Ising star of six spins with a mode that reaches three spins

With Pauli matrices X, Y, Z, and no cut-off on the quanta, whose energy is the unit,
H = h + a†a + gV(a + a†), g = 0.3,
h = 0.5(X₁ + X₂ + X₃ + X₄ + X₅ + X₆) + 0.5(Z₁Z₂ + Z₁Z₃ + Z₁Z₄ + Z₁Z₅ + Z₁Z₆),
V = Z₁ + Z₂ + Z₄.
Enclose the lowest energy E.

Bounds are rounded outwards (lower ones down, upper ones up). Gaps come from the printed numbers.

h has the lowest level −3.7017. With |A|² = A†A, dropping |a + gV|² leaves h − 0.09V² ≥ −3.844, where
V² = 3 + 2(Z₁Z₂ + Z₁Z₄ + Z₂Z₄).
The bound ignores the commutators
C = [h, V] = −i(Y₁ + Y₂ + Y₄),
D = [V, C] = −2(X₁ + X₂ + X₄),
C†C = 3 + 2(Y₁Y₂ + Y₁Y₄ + Y₂Y₄).

Eigenstates have ⟨[H, Va]⟩ = ⟨(C − V)a − gV²⟩ = 0. Adding cg times this and its adjoint turns the square into |a + g(1 − c)V − gcC|², and leaves h − g²[(1 + c²)V² − c(1 − c)D + c²C†C]. Its lowest level, a lower bound on E for any c, is at least −3.804 at c = 0.15, −3.799 at 0.2, −3.799 at 0.25, −3.803 at 0.3 and −3.823 at 0.4 (near the best of eleven values tried, 20 ms in all). For c = 0.25 the operator is
h − 0.095625V² + 0.016875D − 0.005625C†C = −0.30375 + 0.46625(X₁ + X₂ + X₄) + 0.5(X₃ + X₅ + X₆) − 0.01125(Y₁Y₂ + Y₁Y₄ + Y₂Y₄) + 0.30875(Z₁Z₂ + Z₁Z₄) + 0.5(Z₁Z₃ + Z₁Z₅ + Z₁Z₆) − 0.19125Z₂Z₄.

The adiabatic bound works with the coordinate q = (a + a†)/2 instead. The zero-point energy of an oscillator of frequency κ gives a†a ≥ (1 − κ²)q² − (1 − κ)/2, and what is left can be minimized at each q. The lowest level of h + 0.6qV is concave in q, so it lies above its chords, and its slope is at most 1.8 in size. At q = 0, ±0.2, …, ±1.2 it is at least −3.702, −3.728, −3.792, −3.878, −3.979, −4.096, −4.234. With κ = 0.7 the worst piece is −3.664 − 0.32q + 0.51q² − 0.15, at q ≈ 0.314, so E ≥ −3.865. A finer and wider grid gives −3.848 at κ = 0.75, and a coherent state at q = 0 gives E ≤ −3.701.

Ritz gives −3.7596 with 1 quantum, −3.76481 with 2 and −3.7654089 with 4. From below, E ≥ x if every 64×64 pivot Fₙ = h + n − x − (n + 1)g²VFₙ₊₁⁻¹V is positive, where a completed square shows Fₙ ≥ n/2 for large n. With that and Ritz at 15 quanta, E is in [−3.7654152, −3.7654151] (90 ms). Relative to the shift from h's level (≈ 0.0637) the gaps are 123% (square), 53% (commutator) and 130% (adiabatic).

uncertified means | h | V² | D | C†C
lowest level at c = 0 | −3.68 | 1.77 | 4.47 | 3.38
at c = 0.25 | −3.69 | 1.70 | 4.34 | 3.41
Ritz state, with ⟨a†a⟩ ≈ 0.039 | −3.66 | 1.59 | 4.10 | 3.68

As g varies, with the lower bounds on the left:
g | square | commutator (c) | adiabatic (κ) | E | coherent state
0.075 | −3.710 | −3.708 (0.2) | −3.713 (0.98) | [−3.706, −3.705] | −3.701
0.15 | −3.735 | −3.725 (0.2) | −3.743 (0.93) | [−3.717, −3.716] | −3.701
0.225 | −3.779 | −3.754 (0.25) | −3.788 (0.85) | [−3.737, −3.736] | −3.701
0.3 | −3.844 | −3.799 (0.25) | −3.848 (0.75) | [−3.766, −3.765] | −3.701
0.45 | −4.096 | −3.981 (0.25) | −4.030 (0.45) | [−3.878, −3.877] | −3.721
0.6 | −4.840 | −4.751 (0.15) | −5.054 (0.1) | [−4.608, −4.607] | −4.573